Contact forces on a line: energy bounds for AAAAABB with masses 2 : 1

Particles on a continuous line, at zero total momentum, have H = Σpᵢ²/2mᵢ − Σgᵢⱼ δ(xᵢ − xⱼ), with ħ = 1, masses m_A = 2 and m_B = 1, and couplings g_AA = 1, g_AB = 1 and g_BB = 3. Like particles are bosons. Bound the bottom E of the spectrum of AAAAABB, and test its stability.

Bounds given as decimals are rounded outwards (lower ones down, upper ones up), and decimal values of ε down. Percentages come from the printed numbers.

Pairs. If the kinetic energy is shared out as Σaᵢⱼpᵢⱼ², with pᵢⱼ conjugate to xᵢ − xⱼ, each attractive pair contributes at least −g²/4a. With μ the reduced mass, the naive a = 1/(12μ) drops the pairs' overall motion, and Hall and Post's a = (mᵢ + mⱼ)/(2μΣm) does not. Their optimized version also mixes spectators' momenta into each pᵢⱼ (particles are numbered alphabetically). Percentages are gaps to the best upper bound, relative to its size.
The attractive pairs AA, AB and BB get a = (1/12, 1/8, 1/6) and E ≥ 10 × (−3) + 10 × (−2) − 27/2 = −127/2 (137%), or a = (1/6, 3/16, 1/6) and E ≥ 10 × (−3/2) + 10 × (−4/3) − 27/2 = −251/6 (56%). With p₁₂ = (p₁ − p₂)/2, p₁₆ = (p₁ − p₆)/2 + (1/10)(p₂ + p₃ + p₄ + p₅) + (1/40)p₇ and p₆₇ = (p₆ − p₇)/2, the shares can be a = (0.15593, 0.17211, 0.52561), rounded down, and E ≥ −34.84 (30%).

Orderings. Cut space into the orderings of the particles, and split each contact's g into shares y and y′ for the two orderings that meet there. In one ordering, give the particles numbers u that step up by y from left to right. Completing the squares |∂ᵢΨ + 2mᵢuᵢΨ|², with Σmu shifted to 0, absorbs those shares and leaves the energy ε = −2[Σmu² − (Σmu)²/Σm], so E ≥ min ε. One choice is y = g/2. Another is Barta's, 2mᵢuᵢ = −∂ᵢ ln ψ for ψ = exp(−Σκᵢⱼ|xᵢ − xⱼ|) with κ = μg, and then ε is ψ's local energy. Mirror images are counted together.
Here κ = 1 (AA), 2/3 (AB) and 3/2 (BB).
ordering | ε for y = g/2 | 2mu from ψ | its ε
AAAAABB | −233/8 | −16/3, −10/3, −4/3, 2/3, 8/3, 11/6, 29/6 | −307/12
AAAABAB | −67/3 | −16/3, −10/3, −4/3, 2/3, 1/2, 4, 29/6 | −105/4
AAAABBA | −377/8 | −16/3, −10/3, −4/3, 2/3, 1/2, 7/2, 16/3 | −857/36
AAABAAB | −185/8 | −16/3, −10/3, −4/3, −5/6, 2, 4, 29/6 | −985/36
AAABABA | −155/6 | −16/3, −10/3, −4/3, −5/6, 2, 7/2, 16/3 | −299/12
AAABBAA | −449/8 | −16/3, −10/3, −4/3, −5/6, 13/6, 10/3, 16/3 | −275/12
AABAAAB | −137/6 | −16/3, −10/3, −13/6, 0, 2, 4, 29/6 | −347/12
AABAABA | −611/24 | −16/3, −10/3, −13/6, 0, 2, 7/2, 16/3 | −953/36
AABABAA | −27 | −16/3, −10/3, −13/6, 0, 13/6, 10/3, 16/3 | −881/36
ABAAAAB | −515/24 | −16/3, −7/2, −2, 0, 2, 4, 29/6 | −371/12
ABAAABA | −24 | −16/3, −7/2, −2, 0, 2, 7/2, 16/3 | −1025/36
BAAAAAB | −19 | −29/6, −4, −2, 0, 2, 4, 29/6 | −1201/36
Halving is limited by AAABBAA, where u = (0, 1/2, 1, 3/2, 3, 7/2, 4) and E ≥ −2[281/4 − (45/2)²/12] = −449/8 (110%). Barta's choice is limited by BAAAAAB, and gives E ≥ −1201/36 (25%).

Best shares. Maximizing min ε, with y + y′ ≥ g at each contact, is a convex problem, whose solution is rounded here. The last column compares its multipliers with the orderings' probabilities in the best one-term trial state, each rounded so that they add up to 1.
ordering | y | ε | probability
AAAAABB | 0.5, 0.5, 0.5, 0.5, 0.339, 1.5 | −26.80 | 0.140 / 0.149
AAAABAB | 0.5, 0.5, 0.5, 0.262, 0.661, 1.281 | −26.79 | 0.109 / 0.113
AAAABBA | 0.5, 0.5, 0.5, 0.158, 1.5, −0.281 | −26.80 | 0.085 / 0.095
AAABAAB | 0.5, 0.5, 0.168, 0.738, 0.5, 1.22 | −26.79 | 0.098 / 0.098
AAABABA | 0.5, 0.5, 0.078, 0.842, 1.139, −0.22 | −26.80 | 0.077 / 0.082
AAABBAA | 0.5, 0.5, 0.005, 1.5, −0.139, 0.5 | −26.80 | 0.073 / 0.080
AABAAAB | 0.5, 0.064, 0.832, 0.5, 0.5, 1.17 | −26.80 | 0.096 / 0.089
AABAABA | 0.5, −0.015, 0.922, 0.5, 1.077, −0.17 | −26.80 | 0.074 / 0.075
AABABAA | 0.5, −0.077, 0.995, 0.995, −0.077, 0.5 | −26.79 | 0.035 / 0.036
ABAAAAB | −0.049, 0.936, 0.5, 0.5, 0.5, 1.119 | −26.80 | 0.104 / 0.091
ABAAABA | −0.119, 1.015, 0.5, 0.5, 1.015, −0.119 | −26.78 | 0.039 / 0.038
BAAAAAB | 1.049, 0.5, 0.5, 0.5, 0.5, 1.049 | −26.80 | 0.070 / 0.054
So E ≥ −26.80, and with six decimals in y, E ≥ −26.793 (0.20%, 0.1 s).

Upper bounds. The state exp(−Σ c × gap between neighbours) is continuous if each rate c depends only on the two groups that the gap separates, and an ordering then has weight Π1/c, as does its mirror image.
Barta's ψ has c = 16/3 (A|AAAABB), 29/6 (B|AAAAAB), 26/3 (AA|AAABB), 53/6 (AB|AAAAB), 20/3 (BB|AAAAA), 10 (AAA|AABB), 65/6 (AAB|AAAB) and 28/3 (ABB|AAAA), and the weighted mean of its ε gives E ≤ −26.60. Rates (5.5, 4.6, 9, 8.8, 6.7, 10, 11, 9.5) give −26.645, and a sum of six such terms gives −26.739 (11 s).

Result. The same method bounds the fragments, whose energies are the break-up thresholds. For the whole cluster, −26.793 ≤ E ≤ −26.739. The thresholds obey E(AAAABB) ≥ −17.314, E(AAAAAB) ≥ −15.491, E(AAAAA) + E(BB) ≥ −12.250 and E(AAABB) + E(AA) ≥ −11.109, and the rest are no lower than the last, so AAAAABB is stable by at least 9.4.